How much do the electrons of Cr¹³⁺ repel?

Cr¹³⁺ (sodium-like chromium) has 11 electrons and a fixed nucleus, with H = Σᵢ(−½∇ᵢ² − 24/rᵢ) + W (continuum, nonrelativistic, atomic units), where W sums 1/rᵢⱼ over 55 pairs. Bound ⟨W⟩ and ⟨Σ1/rᵢ⟩ in an exact ground state, of energy E.

Bounds are rounded outwards (lower ones down, upper ones up). The gap and percentages come from the printed numbers.

The Hartree–Fock determinant [Ne] 3s ²S gives E ≤ −971.2. So for any number t, a lower bound L on H + tW gives, in the ground state, t⟨W⟩ ≥ L − E ≥ L + 971.2. Smearing the 11 electrons to Gaussians of width s lowers their repulsion, and their difference from a screening charge (charges q shaped like exp(−r²/a²)) has a positive Coulomb energy. Dropping that square gives Onsager's inequality W ≥ Σᵢu(rᵢ) − D, with u(r) = maxₛ[Σq erf(r/√(a² + s²))/r − 1/(√(2π)s)] and D = ΣΣqq′/√(π(a² + a′²)). That leaves independent electrons, whose lowest levels we add up. At t = 0, (q, a) = (1.8, 0.066), (5.9, 0.2), (3.2, 0.46) gives D ≤ 211.26 (the unrounded sum of self-energies near 19.6, 69.4, 8.88 and cross terms near 56.9, 14.0, 42.5). At a few radii, with one term for each Gaussian and the smeared electron's self-energy last, adding the terms as rounded:

r | best s | u(r) | screened charge 24 − ru
0.05 | 0.050 | 21.8 + 31.7 + 7.8 − 8.0 = 53.3 | 21.3
0.1 | 0.066 | 15.7 + 29.4 + 7.7 − 6.0 = 46.8 | 19.3
0.2 | 0.10 | 8.8 + 23.4 + 7.2 − 4.0 = 35.4 | 16.9
0.5 | 0.24 | 3.58 + 11.52 + 5.29 − 1.66 = 18.73 | 14.6
1 | 0.51 | 1.79 + 5.84 + 3.07 − 0.78 = 9.92 | 14.1
2 | 1.1 | 0.89 + 2.92 + 1.57 − 0.36 = 5.02 | 14.0

Lower bounds on the filled levels of −½∇² − 24/r + u are 1s² −236.60, 2s² −40.38, 2p⁶ −37.22, 3s −14.62, so E ≥ −791.90 − 211.26 ≥ −1003.2. That gap, 32.0 or 3.3% of the upper bound's size, gets divided by t, so t can't be small, while a large t distorts the atom.

The ground state's kinetic energy is |E| (virial theorem), so rescaling it gives the sharper 2|E| − t⟨W⟩ ≤ 2√(|E||L|). As |E| − √(|E||L|) grows with |E| here, 971.2 may stand for |E|. The table shows both versions.

t | L | ⟨W⟩, plain | ⟨W⟩, rescaled
−1 | −1184.0 | ≤ 213 | ≤ 203
−0.95 | −1174.4 | ≤ 214 | ≤ 204
−0.7 | −1126.9 | ≤ 223 | ≤ 215
−0.5 | −1090.3 | ≤ 239 | ≤ 232
−0.2 | −1037.2 | ≤ 330 | ≤ 325
0.3 | −954.5 | ≥ 55 | ≥ 55
0.7 | −893.7 | ≥ 110 | ≥ 113
1 | −851.3 | ≥ 119 | ≥ 123
1.5 | −787.8 | ≥ 122 | ≥ 128
2 | −735.9 | ≥ 117 | ≥ 125
3 | −667.1 | ≥ 101 | ≥ 110

At t = −1, the repulsion is gone, and L = −24²(2/2 + 8/8 + 1/18). Hence ⟨W⟩ ≤ 2(971.2 − √(971.2 × 1184.0))/(−1) ≤ 203.

At t = 1.5, with u and D multiplied by 2.5, (q, a) = (1.9, 0.072), (5.1, 0.25), (3.3, 0.6) gives 2.5D ≤ 379.26 (the unrounded sum of self-energies near 50.0, 104, 18.1 and cross terms near 105, 29.3, 73.0) and, per electron, the lower bounds 1s² −185.31, 2s² −8.36, 2p⁶ −3.51, 3s −0.07, so H + tW ≥ −408.47 − 379.26 ≥ −787.8. Hence ⟨W⟩ ≥ 2(971.2 − √(971.2 × 787.8))/1.5 ≥ 128.

So 128 ≤ ⟨W⟩ ≤ 203, around the determinant's 194. The width is 39% of that value and 2.3 times the energy gap, and rescaling removed 18% of the plain interval. The virial theorem also gives 24⟨Σ1/rᵢ⟩ = ⟨W⟩ + 2|E|, so ⟨Σ1/rᵢ⟩ is between (128 + 1942.4)/24 ≥ 86.2 and (203 + 2006.4)/24 ≤ 92.1. The determinant has 2 × 23.54 + 2 × 5.07 + 6 × 4.99 + 1 × 1.88 ≈ 89.0, subshell by subshell. The ratio of repulsion to nuclear attraction, ⟨W⟩/(⟨W⟩ + 2|E|), lies between 0.059 and 0.095.